Mean inverse distances in the exact ground state of masses 3/2, 1 and ∞ and charges −1, −1 and 2

In the 3D continuum (ħ = 1), three particles with masses 3/2, 1 and ∞ and charges −1, −1 and 2 have
H = p₁²/3 + p₂²/2 + 1/r₁₂ − 2/r₁₃ − 2/r₂₃.
E is the bottom of the spectrum, with particle 3 fixed. Bound ⟨1/r₁₂⟩ and ⟨1/r₂₃⟩ in the ground state.

Final and intermediate bounds are rounded outwards (lower ones down, upper ones up), with their coefficients rounded in the safe direction. Percentages come from the printed numbers.

1. A trial state. Any state's mean energy bounds E from above. Put r₁₂ = x + y, r₁₃ = x + z, r₂₃ = y + z, with volume r₁₂r₁₃r₂₃ dx dy dz. For the weight exp(−αx − βy − γz), let Π = αβγ. In units of 1/Π³, the overlap (the integral of 1) is 2(α + β + γ)(αβ + αγ + βγ) − 4Π, and the integral of 1/r₁₂ is 2α²β² + (α + β + γ)Π. By parts, ψ = e^(−F) has ⟨p²⟩ = ⟨∇²F⟩/2. Take ψ = exp(r₁₂/2 − 7r₁₃/2 − 2r₂₃).
ψ² has (α, β, γ) = (6, 3, 11), Π = 198 and overlap 2·20·117 − 4·198 = 3888. 1/r₁₂ gives 2·18² + 3960 = 4608, 1/r₁₃ gives 2·66² + 3960 = 12672 and 1/r₂₃ gives 2·33² + 3960 = 6138.
Then p₁² gives −(1/2)·4608 + (7/2)·12672 = 42048 and p₂² gives −(1/2)·4608 + 2·6138 = 9972. The kinetic energy is (1/3)·42048 + (1/2)·9972 = 19002 and the net attraction is −4608 + 2·12672 + 2·6138 = 33012.
Multiplying the exponents by λ gives ⟨H⟩ ≤ 4.8874λ² − 8.4907λ. At λ ≈ 0.8686, E ≤ −8.4907²/(4·4.8874) ≤ −3.687. That's below the threshold −3, so a ground state exists.

2. Bazley's bound. Without 1/r₁₂ the ground state is exp(−3r₁₃ − 2r₂₃), at −3 − 2 = −5, and the next level is 3/2 higher. The bare ground state has ⟨r₁₂⟩ = 3/6 + 3/4 − (3·3² + 7·3·2 + 3·2²)/(2·5³) = 0.926, so by Cauchy–Schwarz 1/r₁₂ is at least 1/0.926 times its projector. That lifts this one state and leaves the next level where it is.
E ≥ −5 + min(1/0.926, 3/2) = −1815/463 ≥ −3.921.

3. Varying the repulsion. The ground state is a trial state for H + s/r₁₂, so a lower bound L on that gives s⟨1/r₁₂⟩ ≥ L + 3.687.
s = −1: L = −5, so ⟨1/r₁₂⟩ ≤ 1.32.
s = −0.5: L = −5 + min((1/2)/0.926, 3/2) ≥ −4.461, so ⟨1/r₁₂⟩ ≤ 1.55.
s = 0.1: L = −5 + min(1.1/0.926, 3/2) ≥ −3.813, so ⟨1/r₁₂⟩ ≥ −1.26.
s = 0.3: L = −5 + min(1.3/0.926, 3/2) ≥ −3.597, so ⟨1/r₁₂⟩ ≥ 0.3.
s = 1: L = −5 + min(2/0.926, 3/2) = −3.5, so ⟨1/r₁₂⟩ ≥ 0.187.

4. Varying particle 2's attraction. The same works for H + s/r₂₃. For 1s exponents a and b, ⟨r₁₂⟩ = 3/(2a) + 3/(2b) − (3a² + 7ab + 3b²)/(2(a + b)³).
s = −1: the exponent becomes 3 and ⟨r₁₂⟩ ≤ 0.7292; L = −3 − 3²/2 + min(1/0.7292, 2.25) ≥ −6.129, so ⟨1/r₂₃⟩ ≤ 2.45.
s = −0.7: the exponent becomes 2.7 and ⟨r₁₂⟩ ≤ 0.7706; L = −3 − 2.7²/2 + min(1/0.7706, 2.25) ≥ −5.348, so ⟨1/r₂₃⟩ ≤ 2.38.
s = 0.7: the exponent becomes 1.3 and ⟨r₁₂⟩ ≤ 1.281; L = −3 − 1.3²/2 + min(1/1.281, 0.63375) ≥ −3.212, so ⟨1/r₂₃⟩ ≥ 0.678.

5. The virial theorem. The kinetic energy is T = −E ≥ 3.687, and dilating the bare bound −5 limits the attraction to 2√(5T). The repulsion is the attraction less 2T, and that limit falls for T > 5/4, so ⟨1/r₁₂⟩ ≤ 2(√(5·3.687) − 3.687) ≤ 1.22.

Result: 0.3 ≤ ⟨1/r₁₂⟩ ≤ 1.22 and 0.678 ≤ ⟨1/r₂₃⟩ ≤ 2.38. The trial state has 1.03 and 1.37, and the widths are 89.3% and 124% of those, against 6.3% for the energy. A large basis gives 1.07 and 1.45 (uncertified).

Second case. Three particles with masses 3/2, 1 and ∞ and charges −3/4, −1 and 2 have
H = p₁²/3 + p₂²/2 + 3/(4r₁₂) − 3/(2r₁₃) − 2/r₂₃.

1. A trial state. Take ψ = exp(r₁₂/2 − 7r₁₃/2 − 3r₂₃).
ψ² has (α, β, γ) = (6, 5, 13), Π = 390 and overlap 2·24·173 − 4·390 = 6744. 1/r₁₂ gives 2·30² + 9360 = 11160, 1/r₁₃ gives 2·78² + 9360 = 21528 and 1/r₂₃ gives 2·65² + 9360 = 17810.
Then p₁² gives −(1/2)·11160 + (7/2)·21528 = 69768 and p₂² gives −(1/2)·11160 + 3·17810 = 47850. The kinetic energy is (1/3)·69768 + (1/2)·47850 = 47181 and the net attraction is −(3/4)·11160 + (3/2)·21528 + 2·17810 = 59542.
Multiplying the exponents by λ gives ⟨H⟩ ≤ 6.99600λ² − 8.82888λ. At λ ≈ 0.6310, E ≤ −8.82888²/(4·6.99600) ≤ −2.7854. That's below the threshold −2, so a ground state exists.

2. Bazley's bound. Without 3/(4r₁₂) the ground state is exp(−9r₁₃/4 − 2r₂₃), at −27/16 − 2 = −59/16, and the next level is 81/64 higher. The bare ground state has ⟨r₁₂⟩ = 3/(9/2) + 3/4 − (3·(9/4)² + 7·(9/4)·2 + 3·2²)/(2·(17/4)³) ≤ 1.035, so by Cauchy–Schwarz 3/(4r₁₂) is at least (3/4)/1.035 times its projector.
E ≥ −59/16 + min((3/4)/1.035, 81/64) = −3271/1104 ≥ −2.9629.

3. Varying the repulsion. The ground state is a trial state for H + s/r₁₂, so a lower bound L on that gives s⟨1/r₁₂⟩ ≥ L + 2.7854.
s = −0.75: L = −59/16 = −3.6875, so ⟨1/r₁₂⟩ ≤ 1.21.
s = −0.375: L = −59/16 + min((3/8)/1.035, 81/64) ≥ −3.3252, so ⟨1/r₁₂⟩ ≤ 1.44.
s = 0.25: L = −59/16 + min(1/1.035, 81/64) ≥ −2.7214, so ⟨1/r₁₂⟩ ≥ 0.256.
s = 0.55: L = −59/16 + min(1.3/1.035, 81/64) ≥ −2.4315, so ⟨1/r₁₂⟩ ≥ 0.643.
s = 1.25: L = −59/16 + min(2/1.035, 81/64) ≥ −2.4219, so ⟨1/r₁₂⟩ ≥ 0.290.

4. Varying particle 2's attraction. The same works for H + s/r₂₃.
s = −1: the exponent becomes 3 and ⟨r₁₂⟩ ≤ 0.8577; L = −27/16 − 3²/2 + min((3/4)/0.8577, 1.265625) ≥ −5.3131, so ⟨1/r₂₃⟩ ≤ 2.53.
s = −0.6: the exponent becomes 2.6 and ⟨r₁₂⟩ ≤ 0.9087; L = −27/16 − 2.6²/2 + min((3/4)/0.9087, 1.265625) ≥ −4.2422, so ⟨1/r₂₃⟩ ≤ 2.43.
s = 0.6: the exponent becomes 1.4 and ⟨r₁₂⟩ ≤ 1.295; L = −27/16 − 1.4²/2 + min((3/4)/1.295, 0.735) ≥ −2.0884, so ⟨1/r₂₃⟩ ≥ 1.16.
s = 1: the exponent becomes 1 and ⟨r₁₂⟩ ≤ 1.673; L = −27/16 − 1²/2 + min((3/4)/1.673, 0.375) = −1.8125, so ⟨1/r₂₃⟩ ≥ 0.972.

5. The virial theorem. The kinetic energy is T = −E ≥ 2.7854, and dilating the bare bound −59/16 limits the attraction to 2√((59/16)T). The repulsion is the attraction less 2T, and that limit falls for T > 59/64, so ⟨1/r₁₂⟩ ≤ 2(√((59/16)·2.7854) − 2.7854)/(3/4) ≤ 1.12.

Result: 0.643 ≤ ⟨1/r₁₂⟩ ≤ 1.12 and 1.16 ≤ ⟨1/r₂₃⟩ ≤ 2.43. The trial state has 1.04 and 1.67, and the widths are 45.9% and 76.0% of those, against 6.4% for the energy. A large basis gives 1.04 and 1.74 (uncertified).